Free energy of a spin-1/2 Heisenberg cluster on a 2×6 patch of the triangular lattice

Quantum spins a, b, c, d, e, f, g, h, i, j, k, l of size 1/2 have H = ΣJ S·S′ = a·b + a·h + e·f + e·l + g·h + k·l − (a·g + b·c + b·h + b·i + c·d + c·i + c·j + d·e + d·j + d·k + e·k + f·l + h·i + i·j + j·k). With ħ and Boltzmann's constant 1, bound F = −T ln Z at T = 2.

Bounds are rounded outwards (lower ones down, upper ones up), and the gaps between them come from the printed numbers.

There are 2¹² = 4096 states. With X = S(S + 1) = 3/4, the means mₙ of Hⁿ over them are m₁ = 0, m₂ = ΣJ²XX′/3 = (6×(3/4)² + 15×(3/4)²)/3 = 63/16 and, with ten triangles, m₃ = (2/3)ΣΠ(JX) − ΣJ³XX′/6 = (2/3)(−10×27/64) − (−81/16)/6 = −63/32. Exact integer traces give the next ones as 10749/256, −16095/256, 2869899/4096, −15440733/8192.

Adding angular momenta, a·(b + h) ≥ −1, −a·g ≥ −1/4, −c·(b + j) ≥ −1/2, −h·(b + i) ≥ −1/2, −i·(b + c + j) ≥ −3/4, −d·(c + e + j + k) ≥ −1, e·f ≥ −3/4, −k·(e + j) ≥ −1/2, l·(e + k) ≥ −1, −f·l ≥ −1/4 and g·h ≥ −3/4, so H ≥ −29/4. Likewise a·(b + h) ≤ 1/2, −a·g ≤ 3/4, −c·(b + d + i + j) ≤ 3/2, −(b·h + b·i + h·i) ≤ 3/4, −(d·e + d·k + e·k) ≤ 3/4, −j·(d + i + k) ≤ 5/4, e·(f + l) ≤ 1/2, −f·l ≤ 3/4, g·h ≤ 1/4 and k·l ≤ 1/4, so H ≤ 29/4.

Z/4096 is the mean over the spectrum of φ(x) = exp(−(1/2)x), whose derivatives alternate in sign. A Gauss, Radau or Lobatto rule replaces the spectrum by a few weighted nodes with the same first K moments. It fixes none, one or both of those two ends as nodes, and the others are the roots of an orthogonal polynomial. By Hermite's remainder it overestimates Z if it has a node at −29/4, and otherwise underestimates it.
K = 2: Radau gives (63/904) φ(−29/4) + (841/904) φ(63/116) ≈ 2.615 + 0.709, so F ≥ −19.038.
   Radau gives (841/904) φ(−63/116) + (63/904) φ(29/4) ≈ 1.2206 + 0.0019, so F ≤ −17.037.
K = 3: Lobatto gives 0.04002 φ(−29/4) + 0.9251 φ(63/1556) + 0.03486 φ(29/4) ≈ 1.502 + 0.907 + 0.001, so F ≥ −18.395.
   Gauss, from the roots of 16x² + 8x − 63, gives (7/16) φ(−9/4) + (9/16) φ(7/4) ≈ 1.3476 + 0.2345, so F ≤ −17.553.
K = 4: Radau, from the roots of 15120x² − 8216x − 50967, gives 0.01067 φ(−29/4) + 0.5462 φ(−1.584) + 0.4431 φ(2.128) ≈ 0.400 + 1.206 + 0.153, so F ≥ −17.766.
   Radau, from the roots of 70224x² + 98216x − 242235, gives 0.33619 φ(−2.6839) + 0.6556 φ(1.285) + 0.008237 φ(29/4) ≈ 1.286 + 0.345 + 0.0002, so F ≤ −17.614.
K = 5: Lobatto, from the roots of 2736848x² + 784904x − 9317451, gives 0.0068911 φ(−29/4) + 0.45068 φ(−1.994) + 0.53836 φ(1.707) + 0.0040718 φ(29/4) ≈ 0.259 + 1.221 + 0.229 + 0.0001, so F ≥ −17.708.
   Gauss, from the roots of 22848x³ + 30576x² − 228356x − 75411, gives 0.13667 φ(−3.7618) + 0.60536 φ(−0.31981) + 0.25797 φ(2.7434) ≈ 0.8965 + 0.7103 + 0.0654, so F ≤ −17.663.
K = 6: Radau, from the roots of x³ − 0.1473x² − 9.187x + 1.707, gives 0.002627 φ(−29/4) + 0.2192 φ(−3.049) + 0.58608 φ(0.18595) + 0.1921 φ(3.011) ≈ 0.0986 + 1.0068 + 0.5340 + 0.0426, so F ≥ −17.676.
   Radau, from the roots of x³ + 2.4475x² − 8.4432x − 7.1269, gives 0.099084 φ(−4.0868) + 0.5597 φ(−0.7346) + 0.34003 φ(2.3739) + 0.001227 φ(29/4) ≈ 0.7646 + 0.8081 + 0.1038 + 3×10⁻⁵, so F ≤ −17.668.

Twenty traces took 28 s. Gaps are relative to −T ln 4096 − F, which is 1.04 at the last row's midpoint.
K | F ≥ | F ≤ | gap
6 | −17.6756 | −17.6688 | 0.65%
7 | −17.6731 | −17.6716 | 0.14%
8 | −17.67204 | −17.67184 | 0.019%
9 | −17.671967 | −17.671932 | 0.0034%
10 | −17.6719421 | −17.6719383 | 0.00037%
11 | −17.67194058 | −17.67194002 | 5.4×10⁻⁵%
For the lower bound at K = 6, the bond-by-bond floor −33/4 gives −17.6771, and the floor −6.29 from a certified diagonalization gives −17.6742.

The susceptibility has χT = tr M²e^(−H/T)/Z, with M = ΣSᶻ. The same rules bound that trace, on the spectrum weighted by M², and it is divided by the opposite bound on Z. The mean of M² over all states is ΣX/3 = 3, that of M²H is (2/9)ΣJXX′ = −9/8, and higher powers of H give 23/2, −2109/128, 31521/256, −670209/2048. With K = 12:
T | F ≥ | F ≤ | χT ≥ | χT ≤
8 | −66.793 | −66.792 | 3.137 | 3.138
4 | −33.781 | −33.780 | 3.263 | 3.264
2 | −17.672 | −17.671 | 3.461 | 3.462
1 | −10.356 | −10.354 | 3.554 | 3.555
1/2 | −7.64 | −7.60 | 2.97 | 3.22